Temple and Schur bounds for V₄ as a cubane

All 4 sites are V⁴⁺ (s = 1/2). H = Σ J Sᵢ·Sⱼ over 6 bonds (model values, cm⁻¹):
J = 230 on 1–3
J = 140 on 3–4
J = 120 on 1–4, 2–3
J = 20 on 1–2, 2–4
Bound E(S), the lowest energy of total spin S, and find the ground state's spin.

Bounds are rounded outwards (lower ones down, upper ones up), and the squared elements w and the terms of Schur's sum are rounded up. Errors and differences come from the printed numbers.

With S(…) summing spins, H is H₀ = 120 S₁·S₄ + 20 S(1,4)·S₂ + 140 S(1,2,4)·S₃ plus V = 90 S₁·S₃ − 20 S₂·S₃. If S(1,4) and S(1,2,4) have spins a and b, H₀ has Kambe's levels ε = 50 a(a+1) − 60 b(b+1) + 70 S(S+1) − 150. Piece by piece,
  90 S₁·S₃ ≥ −90×(1/2)×(1/2 + 1) = −67.5
  −20 S₂·S₃ ≥ −20×(1/2)×(1/2) = −5
So V ≥ −67.5 − 5 = −72.5.

By Weyl, a sector's nth level is at least its nth ε − 72.5; ρ is this bound for n = 2. Its first Kambe state has ⟨H⟩ = η ≥ E, where each bond of V adds J × projection factors × the dot product of the groups it joins. V's squared elements w to other states follow from 6j symbols, and only nonzero ones are listed. Temple gives E ≥ η − Σw/(ρ − η) if η < ρ. The Schur complement gives E ≥ L if L < ρ and Σ w/(ε − 72.5 − L) ≤ η − L.

S = 1, 3 multiplets: (a, b) = (1, 3/2) at ε = −135, (0, 1/2) at −55, (1, 1/2) at 45.
  η = −135 + 90×(1/3)×(−5/4) − 20×(1/3)×(−5/4) = −985/6, between −164.17 and −164.16, and ρ = −127.5.
  To (0, 1/2) at −55: w = 90²×1/6 = 1350
  To (1, 1/2) at 45: w = (90 + 2×20)²×1/18 < 938.9
  Temple: E ≥ −164.17 − 2288.9/36.66 ≥ −226.7, worse than Weyl's −207.5.
  Schur: L = −191.2 works, as 1350/63.7 + 938.9/163.7 ≤ 21.2 + 5.74 = 26.94 ≤ 27.03.

S = 0, 2 multiplets: (a, b) = (0, 1/2) at ε = −195, (1, 1/2) at −95.
  η = −195 + 0 − 20×(−3/4) = −180, and ρ = −167.5.
  To (1, 1/2) at −95: w = 90²×3/16 < 1519
  Temple: E ≥ −180 − 1519/12.5 ≥ −301.6, worse than Weyl's −267.5.
  Schur: L = −213.3 works, as 1519/45.8 ≤ 33.17 ≤ 33.3.

Diagonalization certifies −180.37 ≤ E(1) ≤ −180.36. Errors from that upper end, relative to η − E ≈ −164.16 + 180.36 = 16.2, with Schur and Ritz keeping the lowest Kambe states exactly:
  Weyl: ≥ −207.5 (168%)
  Temple: ≥ −226.7 (286%)
  1 state: ≥ −191.2 (67%), ≤ −164.16 (100%)
  2 states: ≥ −182.9 (16%), ≤ −175.8 (28%)
Second-order perturbation theory, −164.16 − 1350/80 − 938.9/180 ≈ −186.3, is too low by 37% of η − E.

For other spins Weyl gives E(2) ≥ 72.5 from (1, 3/2). That leaves S = 0 and 1 open. With every sector diagonalized, E(0) ≤ −205.22 and any other spin has E ≥ −180.37, so 0 is lowest, by at least 24.85 cm⁻¹.